TM gap above band 4 of a rectangular photonic crystal of square rods, with plane group p2gg

Light in the plane of an infinite crystal obeys −∇²E = (2πν)² εE, for the field perpendicular to the plane, where ν is 1 over the vacuum wavelength. The cell is spanned by perpendicular vectors of lengths 1 and 1.25. With centres in fractional coordinates, ε = 12 in squares of side 0.24 (parallel to the axes) centred at (0.2, 0.3), (0.3, 0.8), (0.7, 0.2) and (0.8, 0.7); and ε = 2 elsewhere. Bound max ν₄(k) and min ν₅(k) over the Brillouin zone.

Bounds, including that on |k|, are rounded outwards (lower ones down, upper ones up). So are the percentages that bound gap/midgap, which come from the printed bounds on ν.

Wave vectors are listed in the reciprocal basis, so exp(2πi G·r) is periodic for integers G = (h, j), and |G|² = h² + 0.64j². The squares fill f = 4×0.24²/1.25 ≈ 0.1843 of the cell. So ε has mean 3.843 and Fourier coefficients 10 × f F S, where F is the product of sin x/x at x = π × side × each Cartesian component of G, and S is the mean of exp(−2πi G·r) over the centres. These are the first few, with each entry calculated from unrounded values:

G | G² | F | S | coefficient
(0, 1) | 0.64 | 0.940 | 0 | 0
(1, 0) | 1 | 0.908 | 0 | 0
(1, 1) | 1.64 | 0.854 | −0.095 | −0.150
(0, 2) | 2.56 | 0.774 | −0.809 | −1.155
(1, 2) | 3.56 | 0.703 | 0.559 | 0.725
(2, 0) | 4 | 0.662 | −0.809 | −0.987
(2, 1) | 4.64 | 0.622 | −0.559 | −0.641

Write [g] for a function's matrix in the kept plane waves. Ritz's method, with [ε], gives upper bounds. By Cauchy–Schwarz, multiplication by a positive g is at least the operator that is [1/g]⁻¹ on those waves and 0 on the rest. Apply that to g = c − ε, with a constant c > 12. The omitted waves then decouple and see ε = c. So replacing [ε] by c − [1/g]⁻¹ gives lower bounds, so long as each omitted wave has |k + G|² ≥ cν².

Symmetry and time reversal leave 1/4 of the zone, a quadrilateral with corners Γ = (0, 0), Y = (0, 1/2), X = (1/2, 0) and S = (1/2, 1/2). There |k| ≤ 0.6404, so c = (least omitted |G| − 0.6404)²/0.69², rounded down, serves up to ν = 0.69. Where a coarse search puts the edges:

waves | next G² | c | ν₄ at (0, 3/8) | ν₅ at (1/8, 0) | time
15 | 4 | 3.88 | ≤ 0.447, no lower bound | ≤ 0.554, no lower bound | 4 ms
47 | 11.56 | 15.9 | [0.404, 0.432] | [0.499, 0.543] | 9 ms
133 | 35.24 | 58.9 | [0.4267, 0.4297] | [0.5352, 0.5385] | 35 ms
353 | 89.96 | 164 | [0.42881, 0.42940] | [0.53745, 0.53809] | 0.3 s

With 353 waves, the symmetry points and corners have:

k | vacuum ν² | ν₄ | ν₅
Γ | 0, 16/25 (×2), 1 (×2) | [0.417, 0.418] | [0.537, 0.539]
Y | 4/25 (×2), 29/25 (×4) | [0.425, 0.426] | [0.622, 0.624]
X | 1/4 (×2), 0.89 (×4) | [0.386, 0.388] | [0.577, 0.579]
S | 0.41 (×4), 1.69 (×4) | [0.314, 0.315] | [0.641, 0.643]

The quadratic form is convex in k. So on a triangle, the top Ritz value in the centre's four lowest states is greatest at a corner, and bounds ν₄ from above. Five triangles give ν₄ ≤ 0.4516:

corners | its ν there
Γ, Y, (1/4, 1/4) | 0.4383, 0.4447, 0.4266
Γ, X, (1/4, 1/4) | 0.4516, 0.4153, 0.4226
(1/4, 1/4), Y, (1/4, 1/2) | 0.4156, 0.4498, 0.3956
(1/4, 1/4), (1/4, 1/2), S | 0.4244, 0.3925, 0.3241
(1/4, 1/4), X, S | 0.4197, 0.4199, 0.3343

For ν₅, take the lower-bound form, replace it by its tangent in k at the centre, and add a large penalty, of rank four, on its own four lowest states there. The least eigenvalue is then at most ν₅², and concave in k, so it's least at a corner. Five triangles give ν₅ ≥ 0.5073:

corners | its ν there
Γ, (0, 1/4), (1/4, 1/4) | 0.5192, 0.5623, 0.5529
Γ, X, (1/4, 1/4) | 0.5073, 0.5421, 0.5555
(0, 1/4), Y, (1/4, 1/4) | 0.5631, 0.6108, 0.5594
(1/4, 1/4), Y, S | 0.5626, 0.5820, 0.6171
(1/4, 1/4), X, S | 0.5599, 0.5432, 0.6232

Now bisect the worst cell repeatedly, each half keeping its parent's bound if that is better.

triangles | max ν₄ ≤ | min ν₅ ≥ | gap/midgap ≥ | time
2 + 2 | 0.4829 | 0.4716 | not proved | 0.2 s
5 + 5 | 0.4516 | 0.5073 | 11.6% | 0.6 s
20 + 20 | 0.4320 | 0.5354 | 21.3% | 2.5 s
80 + 80 | 0.4299 | 0.5374 | 22.2% | 11 s

So 0.4299 < ν < 0.5374 has no TM mode. Conversely ν₄ ≥ 0.4292 at (0, 5/16) and ν₅ ≤ 0.53809 at (1/8, 0), which encloses both edges and limits the ratio to 22.6%. Before rounding, the cutoff's uncertainty in those two levels makes up nearly all of the enclosures' combined width. Those two Ritz states hold 88% and 40% of their electric energy where ε = 12.

TE modes fill this gap: band 3 runs from below 0.399 at S to above 0.606 at Y.

With 147 waves and other sizes:

side | max ν₄ | min ν₅
0.21 | [0.451, 0.458] | [0.560, 0.565]
0.23 | [0.433, 0.439] | [0.543, 0.548]
0.25 | [0.417, 0.423] | [0.523, 0.530]
0.27 | [0.404, 0.409] | [0.502, 0.511]

Raising ε anywhere lowers every frequency, so 0.458 < ν < 0.502 stays free of TM modes even if each side errs independently by up to 0.03.